An electron and two charges in a hard spheroid

Let r₁ and r₂ be the distances from z = −0.25 and z = 0.25 on the axis. An electron is kept to r₁ + r₂ < 2.5, with ψ = 0 on the boundary and H = −½∇² + 1/r₁ − 2/r₂, in effective atomic units. Enclose E, the lowest level with L_z = 1, in the 3D continuum.

Bounds are rounded outwards (lower ones down, upper ones up), as are the least and greatest ratios before they are added. Gaps come from the printed numbers.

Removing the wall and the repulsion gives E ≥ −1/2.

With ξ, η = (r₁ ± r₂)/0.5 and ψ = (x + iy) f(ξ)g(η), 2r₁r₂(H − ε)ψ/ψ = α(ξ) + β(η), where
  αf = (1 − ξ²)f″ − 4ξf′ − (0.125εξ² + ½ξ)f,
  βg = (η² − 1)g″ + 4ηg′ + (0.125εη² − 1.5η)g.
For positive f and g that vanish at the wall, min α + min β ≥ 0 proves E ≥ ε, and max α + max β ≤ 0 proves E ≤ ε, since (H − ε)ψ/ψ then has one sign (Barta). Put ξ = 1 + 4t in f and η = 1 − 2t in g, with derivatives in t from now on. When a quotient's numerator and denominator are expanded in t^j(1 − t)^(n − j), it is a weighted mean of the ratios of their coefficients.

At ε = 4.9:
  αf = −(½t + t²)f″ − (1 + 4t)f′ − (1.1125 + 6.9t + 9.8t²)f, and a finite α needs f″(1) = −(10/3)f′(1),
  f = (1 − t)(14 − 2t − 9t² + t³ + 3t⁴ − t⁵) = 14 − 16t − 7t² + 10t³ + 2t⁴ − 4t⁵ + t⁶,
  α = (0.425 + 6.625t − 2.3875t² − 8.4125t³ − 7.0375t⁴ + 24.6125t⁵ − 22.5t⁶ + 9.8t⁷)/(14 − 2t − 9t² + t³ + 3t⁴ − t⁵),
  with ratios 0.425/14 ≈ 0.0304, 9.6/96 ≈ 0.1000, 46.2875/273 ≈ 0.1696, 93.9/416 ≈ 0.2257, 82.8125/367 ≈ 0.2256, 37.45/188 ≈ 0.1992, 2.75/52 ≈ 0.0529, 1.125/6 ≈ 0.1875.
  βg = −(t − t²)g″ − (2 − 4t)g′ − (0.8875 − 0.55t − 2.45t²)g,
  g = 31 − 14t − 4t² + 2t³,
  β = (0.4875 − 2.525t + 7.8t² − 2.275t³ − 8.7t⁴ + 4.9t⁵)/(31 − 14t − 4t² + 2t³),
  with ratios 0.4875/31 ≈ 0.0157, −0.0875/141 ≈ −0.0006, 2.575/250 ≈ 0.0103, 10.85/216 ≈ 0.0502, 2.4875/91 ≈ 0.0273, −0.3125/15 ≈ −0.0208.
Since 0.030 − 0.021 > 0, E ≥ 4.9.

At ε = 5.3:
  αf = −(½t + t²)f″ − (1 + 4t)f′ − (1.1625 + 7.3t + 10.6t²)f,
  f = (1 − t)(20 − t − 16t² + 6t³) = 20 − 21t − 15t² + 22t³ − 6t⁴,
  α = (−2.25 + 5.1625t − 18.1t² − 47.575t³ + 125.8t⁴ − 63.6t⁵)/(20 − t − 16t² + 6t³),
  with ratios −2.25/20 ≈ −0.113, −6.0875/99 ≈ −0.061, −19.95/180 ≈ −0.111, −93.4/152 ≈ −0.614, −14.25/60 ≈ −0.238, −0.5625/9 ≈ −0.063.
  βg = −(t − t²)g″ − (2 − 4t)g′ − (0.8375 − 0.35t − 2.65t²)g,
  g = 23 − 10t − 4t² + 2t³,
  β = (0.7375 + 0.425t − 3.2t² + 6.425t³ − 9.9t⁴ + 5.3t⁵)/(23 − 10t − 4t² + 2t³),
  with ratios 0.7375/23 ≈ 0.032, 4.1125/105 ≈ 0.039, 5.875/186 ≈ 0.032, 6.75/160 ≈ 0.042, −1.2625/67 ≈ −0.019, −0.2125/11 ≈ −0.019.
Since −0.06 + 0.05 < 0, E ≤ 5.3.

Polynomials fitted to flatten α and β do better, and are checked exactly. Numerical solutions guide the fits and each ε. The ranges are taken at ε ≈ E, and gaps are relative to the rise 5.60 above the free level for charge 2. Degree 3 gave no enclosure.
degree | range of α | range of β | lower | upper | relative gap | seconds
2 | 3.0 | 0.14 | 4.4 | 12.8 | 1.5 | 0.2
4 | 0.060 | 0.0010 | 5.051 | 5.131 | 0.014 | 0.2
6 | 0.0024 | 3.5e-6 | 5.1001 | 5.1030 | 5.2e-4 | 0.1
8 | 2.9e-4 | 6.8e-9 | 5.10138 | 5.10173 | 6.3e-5 | 0.2
11 | 9.3e-6 | 4.2e-13 | 5.101552 | 5.101564 | 2.1e-6 | 0.2
15 | 8.0e-8 | 5.0e-16 | 5.101557799 | 5.101557895 | 1.7e-8 | 0.2
α and β approach the separation constants −0.02161 and 0.02161 (uncertified).

Varying the wall's ξ:
wall's ξ | lower | upper
3.8 | 9.80332 | 9.80333
5 | 5.10155 | 5.10156
6.6 | 2.57993 | 2.57994
8.2 | 1.46551 | 1.46553